Three different atoms in a one-dimensional trap

Atoms A, B and C of masses 4, 1 and 6 move on a continuous line, each in a harmonic trap with ħ = ω = 1. Pairs repel by gδ(x − x′), with g(AB) = 5, g(AC) = 3 and g(BC) = 5. E is the third level of even parity of the internal motion, without the centre of mass's ½.

Bounds are rounded outwards (lower ones down, upper ones up). Gaps come from the printed numbers.

In mass-scaled coordinates this is a plane oscillator, where a pair of reduced mass μ makes a δ line of strength γ = g√μ: 5√(4/5) = 4.4721 for AB, 3√(12/5) = 4.6476 for AC and 5√(6/7) = 4.6291 for BC. Each ordering fills a wedge of angle φ, with cos²φ = (4/5) × (12/5)/4² = 3/25 (69.73°) for BAC, cos²φ = (4/5) × (6/7)/1² = 24/35 (34.10°) for ABC and cos²φ = (12/5) × (6/7)/6² = 2/35 (76.17°) for ACB. Free levels are 1, 3, 3, 3, 5, 5, 5, 5, …, and hard cores on all three pairs give 3 + 180°/76.17° in ACB, so 3 ≤ E ≤ 5.364.

In the free states with (2, 0), (1, 1) and (0, 2) quanta along and across AB, √π V = 4.4721 × [[1, 0, 0], [0, 0, 0], [0, 0, 1/2]] + 4.6476 × [[0.4016, −0.1471, 0.1584], [−0.1471, 0.3168, 0.3768], [0.1584, 0.3768, 0.7816]] + 4.6291 × [[0.5196, −0.3470, 0.3233], [−0.3470, 0.6465, 0.0188], [0.3233, 0.0188, 0.3339]] ≈ [[8.744, −2.290, 2.233], [−2.290, 4.465, 1.838], [2.233, 1.838, 7.414]], with eigenvalues 2.153, 7.937 and 10.533, so first order estimates 3 + 7.937/√π = 7.478, beyond even the hard-core value.

Weinstein weakens each line by letting it act on only n Hermite modes. With G their free resolvent, each negative eigenvalue of 1/γ + G(ε) is a level lifted above ε. Take ε = 3.48 and the mode exp(−x²/2), which leaves 2.98 for the motion across. On one line G = Γ(−1.24)/2Γ(−0.74) = −0.4333. Between lines √π G = Σⱼ C(2j, j) 4⁻ʲ cos²ʲφ/(2j + 1 − ε):
AB and AC: −1/2.48 − (3/50)/0.48 + (27/5000)/1.52 + 0.000540/3.52 + 5.67×10⁻⁵/5.52 + …, so the whole series gives G = −0.2959
AB and BC: −1/2.48 − (12/35)/0.48 + (216/1225)/1.52 + (864/8575)/3.52 + 0.0605/5.52 + …, so G = −0.5368
AC and BC: −1/2.48 − (1/35)/0.48 + (3/2450)/1.52 + (1/17150)/3.52 + 2.92×10⁻⁶/5.52 + …, so G = −0.2606.
On AB, AC and BC, 1/γ + G = [[0.2236 − 0.4333, −0.2959, −0.5368], [−0.2959, 0.2152 − 0.4333, −0.2606], [−0.5368, −0.2606, 0.2160 − 0.4333]], with eigenvalues −0.959, −0.011 and 0.325. Of four free levels under 3.48, two can stay, so E ≥ 3.48. At 3.53, [[−0.144, −0.285, −0.492], [−0.285, −0.152, −0.253], [−0.492, −0.253, −0.151]] lifts one of four, too few.

Rayleigh–Ritz with polynomials in each wedge's polar coordinates gives upper bounds. Gaps are relative to the shift from 3, about 1.90.
n | trial functions | lower | upper | gap | time
1 | hard cores | 3.48 | 5.37 | 99% | 60 ms
2 | hard cores | 4.30 | 5.37 | 56% | 70 ms
4 | 61 | 4.870 | 4.896 | 1.4% | 90 ms
8 | 127 | 4.8915 | 4.8956 | 0.22% | 0.15 s
16 | 271 | 4.89460 | 4.89556 | 0.051% | 0.34 s
32 | 433 | 4.89529 | 4.89556 | 0.014% | 0.91 s
So 4.89529 ≤ E ≤ 4.89556. Eight modes give 4.196 without AB (whose trial ⟨V⟩ is 0.101), 4.027 without AC (whose trial ⟨V⟩ is 0.239) and 4.030 without BC (whose trial ⟨V⟩ is 0.149).

The same methods enclose the other low levels of this symmetry.
level | free | bounds (lower at n = 8) | all cores hard
lowest | 1 | [2.9936, 2.9947] | 1 + 180°/76.17° ≈ 3.363 in ACB
second | 3 | [3.369788, 3.369829] | 1 + 180°/69.73° ≈ 3.581 in BAC
fourth | 3 | [5.068710, 5.068807] | 3 + 180°/69.73° ≈ 5.581 in BAC
fifth | 5 | [5.34459, 5.34471] | 1 + 360°/76.17° ≈ 5.726 in ACB
sixth | 5 | [5.670181, 5.670197] | 1 + 360°/69.73° ≈ 6.163 in BAC

Scaling all couplings:
g(AB), g(AC), g(BC) | lower at n = 16 | upper
0.5, 0.3, 0.5 | 3.408116 | 3.408130
2.5, 1.5, 2.5 | 4.43720 | 4.43775
10, 6, 10 | 5.14346 | 5.14400
50, 30, 50 | 5.32483 | 5.32500